Two bosons and an impurity in a one-dimensional trap

Two identical bosons A of mass 2 and an atom B of mass 1 move on a continuous line, each in a harmonic trap with ħ = ω = 1. Pairs repel by gδ(x − x′), with g(AA) = 0 and g(AB) = 1. E is the third level of even parity of the internal motion, without the centre of mass's ½.

Bounds are rounded outwards (lower ones down, upper ones up). Gaps come from the printed numbers.

In mass-scaled coordinates this is a plane oscillator, where a pair of reduced mass μ makes a δ line of strength γ = g√μ: 1√(2/3) = 0.81650 for AB. Each ordering fills a wedge of angle φ, with cos²φ = 1 × (2/3)/2² = 1/6 (65.905°) for AAB and cos²φ = (2/3) × (2/3)/1² = 4/9 (48.190°) for ABA. Free levels are 1, 3, 3, 5, 5, 5, 7, 7, …, and hard cores on all three pairs give 3 + 180°/65.905° in AAB, so 3 ≤ E ≤ 5.732.

In the free states with (2, 0) and (0, 2) quanta along and across AA, √π V = 2 × 0.81650 × [[3/8, 5/24], [5/24, 17/24]] ≈ [[0.612, 0.340], [0.340, 1.157]], with eigenvalues 0.449 and 1.320, so first order estimates 3 + 1.320/√π = 3.745.

Weinstein weakens each line by letting it act on only n Hermite modes. With G their free resolvent, each negative eigenvalue of 1/γ + G(ε) is a level lifted above ε. Take ε = 3.35 and the mode exp(−x²/2), which leaves 2.85 for the motion across. On one line G = Γ(−1.175)/2Γ(−0.675) = −0.6786. Between lines √π G = Σⱼ C(2j, j) 4⁻ʲ cos²ʲφ/(2j + 1 − ε):
AB and the other AB: −1/2.35 − (2/9)/0.35 + (2/27)/1.65 + (20/729)/3.65 + (70/6561)/5.65 + …, so the whole series gives G = −0.5672.
On the normalized sum of the AB modes, 1/γ + G = 1.2247 − 0.6786 − 0.5672 ≈ −0.021. Of three free levels under 3.35, two can stay, so E ≥ 3.35. At 3.4, 0.141 lifts zero of three, too few.

Rayleigh–Ritz with polynomials in each wedge's polar coordinates gives upper bounds. Gaps are relative to the shift from 3, about 0.560.
n | trial functions | lower | upper | gap | time
1 | 6 | 3.35 | 4.72 | 245% | 40 ms
2 | 15 | 3.551 | 3.578 | 4.8% | 40 ms
4 | 45 | 3.55896 | 3.55990 | 0.17% | 50 ms
8 | 91 | 3.55966 | 3.55989 | 0.041% | 80 ms
16 | 191 | 3.559819 | 3.559887 | 0.012% | 0.14 s
32 | 305 | 3.559864 | 3.559887 | 0.0041% | 0.31 s
So 3.559864 ≤ E ≤ 3.559887.

The same methods enclose the other low levels of this symmetry.
level | free | bounds (lower at n = 8) | all cores hard
lowest | 1 | [1.63462, 1.63477] | 1 + 180°/65.905° ≈ 3.731 in AAB
second | 3 | [3.278822, 3.278861] | 1 + 180°/48.190° ≈ 4.735 in ABA
fourth | 5 | [5.005575, 5.005576] | 1 + 360°/65.905° ≈ 6.462 in AAB
fifth | 5 | [5.228898, 5.228967] | 3 + 180°/48.190° ≈ 6.735 in ABA
sixth | 5 | [5.51069, 5.51100] | 5 + 180°/65.905° ≈ 7.731 in AAB

Scaling all couplings:
g(AB) | lower at n = 16 | upper
0.1 | 3.0724216 | 3.0724219
0.5 | 3.323035 | 3.323050
2 | 3.85450 | 3.85472
10 | 4.402977 | 4.403014